Free energy of the two-species Widom–Rowlinson gas on the triangular lattice

The infinite triangular lattice has a site at each integer (x,y). Bonds join sites that differ by (1,0), (0,1) or (1,−1). Each site is empty (0, with n = 0) or holds a particle a or b (n = 1). cᵢⱼ is 1 for two particles of different species and otherwise 0. The Boltzmann weight has a factor (1 − cᵢⱼ) for each bond and (3/2)^nᵢ for each site. Z sums these weights on a box of N sites with free boundaries. Bound p = lim (ln Z)/N, which is −βf per site.

Bounds are rounded outwards (lower ones down, upper ones up). Gaps and percentages come from the printed numbers.

Give the states 0, a, b independent probabilities (2/5, 3/5, 0) on every site, which breaks no exclusion. By Gibbs–Bogoliubov, p is at least any state's entropy plus its mean log weight, here 0.6730 + (3/5) ln(3/2), so p ≥ 0.9162.

Order the sites by y, then x, and write the weight as a product of one factor W per site, which depends on that site and on a few earlier ones, its shield. Summing over the last site turns its W into a number R(shield), and so on backwards, so each site multiplies Z by between min R and max R. Moving a positive factor from some sites in one W to their translates in another leaves p unchanged, and can make R more even. Site 0 is the origin, and its shield is the first k of 1, 2, … = (−1,0), (1,−1), (0,−1), (2,−1), (3,−1), (−2,0), (4,−1), (−3,0), (5,−1), (−4,0). Shield states are listed up to permuting the species. States that break an exclusion within the shield cannot occur, and are left out.

With nothing moved, only the sites that interact with site 0 matter.
With the exclusion already obeyed on 1–3 and 2–3, W = (1 − c₀₁)(1 − c₀₂)(1 − c₀₃) · (3/2)^n₀, so R(000) = 1 + 2×3/2 = 4, R(ab0) = 1, and otherwise R = 5/2.
Hence 1 ≤ e^p ≤ 4, and 0.000 ≤ p ≤ 1.387.

At k = 3, move factors from 1 to 0; 2 to 0; 3 to 0 and 1,3 to 0,2.
With the exclusion already obeyed on 1–3 and 2–3, W = (1 − c₀₁)(1 − c₀₂)(1 − c₀₃) · (3/2)^n₁ · (3/4)^(2n₀ − n₀n₂ + n₁n₃ − n₂ − n₃), so R(000) = 17/8, R(00a) = 25/12, R(0a0) = 7/3, R(0aa) = 28/9, R(a00) = R(a0a) = 75/32, R(aa0) = R(aaa) = 2 + 3/2 = 7/2, R(ab0) = 2.
Hence 2 ≤ e^p ≤ 7/2, and 0.693 ≤ p ≤ 1.253.

At k = 4, move factors from 1 to 0; 3 to 0; 1,3 to 0,2 and 1,2 to 0,4.
With the exclusion already obeyed on 1–3, 2–3 and 2–4, W = (1 − c₀₁)(1 − c₀₂)(1 − c₀₃) · (3/2)^(−c₀₄ + c₁₂ + n₀) · (5/7)^(2n₀ − n₀n₂ − n₁ + n₁n₃ − n₃), so R(0000) = 124/49, R(000a) = 223/98, R(00ab) = R(a00b) = R(a0ab) = 74/35, R(0a00) = R(0a0a) = 1 + 15/14 = 29/14, R(0aa0) = R(0aaa) = R(aa00) = R(aa0a) = R(aaa0) = R(aaaa) = 7/5 + 3/2 = 29/10, R(ab00) = R(ab0b) = 21/10, and otherwise R = 173/70.
Hence 29/14 ≤ e^p ≤ 29/10, and 0.728 ≤ p ≤ 1.065.

Next, arbitrary moved factors are optimized for each side separately, the lower one by a local search, which tries breaking the symmetry only up to k = 9. The upper bound is then the Markov entropy decomposition, which replaces the entropy per site by that of a site given its shield. Gaps are relative to Δ ≈ 0.923, the midpoint of the best bounds.
k | shield states | p ≥ | p ≤ | gap/Δ | time
3 | 9 | 0.916 | 0.996 | 8.7% | 0.1 s
4 | 21 | 0.919 | 0.951 | 3.5% | 0.2 s
5 | 50 | 0.919 | 0.949 | 3.3% | 0.2 s
6 | 120 | 0.920 | 0.937 | 1.8% | 0.3 s
7 | 289 | 0.920 | 0.933 | 1.4% | 0.4 s
8 | 697 | 0.9203 | 0.9298 | 1.0% | 1 s
9 | 1,682 | 0.9203 | 0.9277 | 0.80% | 6 s
10 | 4,060 | 0.9203 | 0.9266 | 0.68% | 8 s

Adding (2,−1) at k = 4 divides the gap by 2.5, while adding (3,−1) at k = 5 removes 6.3% of it. The table's lower bounds first beat the product state's at k = 4. The table's best lower bound uses factors that break the symmetry as the product state does. The symmetric ones found give only 0.893. The Bethe approximation, 0.9190, lies 0.14% of Δ below the best lower bound. At k = 7, the upper bound is 1.387 with nothing moved, 1.099 with one-site factors, 0.968 with pairs, 0.942 with triples, 0.934 with four-site factors and 0.933 with all.

The local distribution that attains the k = 10 upper bound has, uncertified, ⟨nᵢ⟩ = 0.567, against 0.600 in the product state. With the weight (3/2)^(nᵢ) changed to w^(nᵢ), the bounds on p are these.
w | product state ≥ | k = 7 ≥ | k = 7 ≤
8/7 | 0.761 | 0.773 | 0.791
5/4 | 0.810 | 0.818 | 0.836
4/3 | 0.847 | 0.853 | 0.869
3/2 | 0.916 | 0.920 | 0.933
5/3 | 0.980 | 0.983 | 0.994
2 | 1.098 | 1.0986 | 1.1064
3 | 1.386 | 1.3862 | 1.3884